Linear HeHHe⁴⁺ along a magnetic field of 2.4e10 T

Nuclei of charges 2, 1 and 2 are fixed on the z axis at −0.1, 0 and 0.1, at distances r₁, r₂ and r₃ from the electron. In atomic units the nonrelativistic electron has H = ½(p + A)² − 50000 − 2/r₁ − 1/r₂ − 2/r₃, with A = 50000(−y, x, 0), so B = 100000, and the lowest Landau level is at 0. In the 3D continuum, enclose E, the second level with L_z = −2.

Bounds, including those on constants and percentages, are rounded outwards (lower ones down, upper ones up), as are the least and greatest depths. Gaps and percentages come from the printed numbers.

The Landau level n costs 100000n. Let Vₙ(z) be the attraction's element between levels 0 and n. A unit charge at the origin has V₀ = √50000·[(3 − 4ζ² + 4ζ⁴)g + 6ζ − 4ζ³]/8, with ζ = √50000·|z| and g = √π exp(ζ²) erfc ζ. That peaks at (3/8)√(50000π) ≤ 148.7, where (Vₙ/V₀)² = 1/12, 3/128 and 5/512 for n = 1, 2, 3, and falls as 1/|z| − 0.00003/|z|³. On n ≥ 1, a computed matrix norm gives 1/r ≤ 0.53n√B, so the attraction uses at most 5·0.53/√100000 ≤ 0.0084 of those levels' cost. Completing the square on them puts E between the second levels of the 1D wells V₀ (of all the nuclei) and
  W = V₀ + Y/0.9916,  Y = Σ Vₙχₙ over all n ≥ 1.
Freezing z gives χₙ = Vₙ/(100000n), and Schur's test allows the smoothed χₙ = (100000n + ½p_z²)⁻¹Vₙ. The table's Y is summed from unrounded Vₙ.
z | axial attraction | V₀ | V₁ | V₂ | frozen Y | smoothed Y
0 | ∞ | 189 | 43.0 | 23 | 0.022 | 0.018
0.05 | 73.3 | 72.6 | 0.407 | 0.0064 | 1.7e-6 | 1.7e-6
0.1 | ∞ | 317 | 85.8 | 46 | 0.089 | 0.073
0.102 | 1020 | 300 | 72.6 | 35 | 0.061 | 0.054
0.104 | 519 | 267 | 51.1 | 20 | 0.029 | 0.029
0.108 | 269 | 203 | 22.9 | 5.8 | 0.0054 | 0.0063
0.116 | 143 | 131 | 5.78 | 0.65 | 3.4e-4 | 3.9e-4
0.14 | 65.5 | 64.6 | 0.512 | 0.012 | 2.6e-6 | 2.7e-6
0.26 | 21.9 | 21.9 | 0.0101 | 1.5e-5 | 1.0e-9 | 1.0e-9

The nodes of u″ = −q²u, q² = 2(depth + ε), count the levels below ε. Take ε = −79.9 with the frozen W's greatest depth in each step, and ε = −26.3 with V₀'s least. Start from u(0) = 0, by symmetry, and carry q and u′/u unrounded.
z | greatest | q | final u′/u | least | q | final u′/u
0 to 0.07 | 189 | 14.8 | 8.79 | 71.6 | 9.52 | 12.1
0.07 to 0.084 | 136 | 10.6 | 6.41 | 90.5 | 11.3 | 8.79
0.084 to 0.092 | 206 | 15.9 | 4.17 | 135 | 14.7 | 6.58
0.092 to 0.098 | 301 | 21.0 | 1.46 | 205 | 18.9 | 4.26
0.098 to 0.104 | 318 | 21.8 | −1.40 | 266 | 21.9 | 1.33
0.104 to 0.11 | 267 | 19.3 | −3.68 | 178 | 17.4 | −0.494
0.11 to 0.119 | 180 | 14.1 | −5.68 | 115 | 13.3 | −2.11
0.119 to 0.13 | 116 | 8.50 | −6.91 | 80.9 | 10.4 | −3.39
0.13 to 0.16 | 81.2 | 1.61 | −8.82 | 46.9 | 6.42 | −5.18
0.16 to 0.21 | 47.1 | 8.10i | −9.82 | 29.3 | 2.45 | −7.41
Beyond 0.21 the depths 29.5 and 0 add a node if u′/u < −10.0 and −7.25. With 0 and 1 nodes in z > 0, −79.9 ≤ E ≤ −26.3.

With fine steps, and χ₁ to χ_N smoothed and used in the trial f(z)(|0⟩ + Σχₙ|n⟩):
N | lower | upper | gap/binding | seconds
0 | −45.6602 | −45.6509 | 0.020% | 0.8
1 | −45.6599 | −45.6544 | 0.012% | 0.8
3 | −45.6599 | −45.6549 | 0.011% | 0.8
10 | −45.6599 | −45.6549 | 0.011% | 0.9
Relative gaps use the electron's binding energy at the best upper bound, 45.6549, or about 1240 eV. The adiabatic approximation, which keeps V₀ alone, has its level between −45.6557 and −45.6509. So the fine steps account for a gap of at most 0.011%, and that approximation misses at most 0.020% of the binding.

The adiabatic state has ⟨V₀⟩ ≈ 93.7 and √⟨z²⟩ ≈ 0.164 (uncertified), and rms distance from the axis √(6/100000) ≈ 0.00775.

At spacing R the nuclei repel with 6/R:
R | E from | to | total from | to
0.025 | −14.385 | −14.382 | 225.615 | 225.618
0.05 | −23.054 | −23.049 | 96.946 | 96.951
0.075 | −35.931 | −35.926 | 44.069 | 44.074
0.1 | −45.660 | −45.654 | 14.340 | 14.346
0.15 | −54.225 | −54.219 | −14.225 | −14.219
0.2 | −56.079 | −56.074 | −26.079 | −26.074
0.4 | −53.743 | −53.738 | −38.743 | −38.738
These points don't bracket a minimum. A lone He⁺ with L_z = −2 has its lowest level between −48.646 and −48.641, below every total here.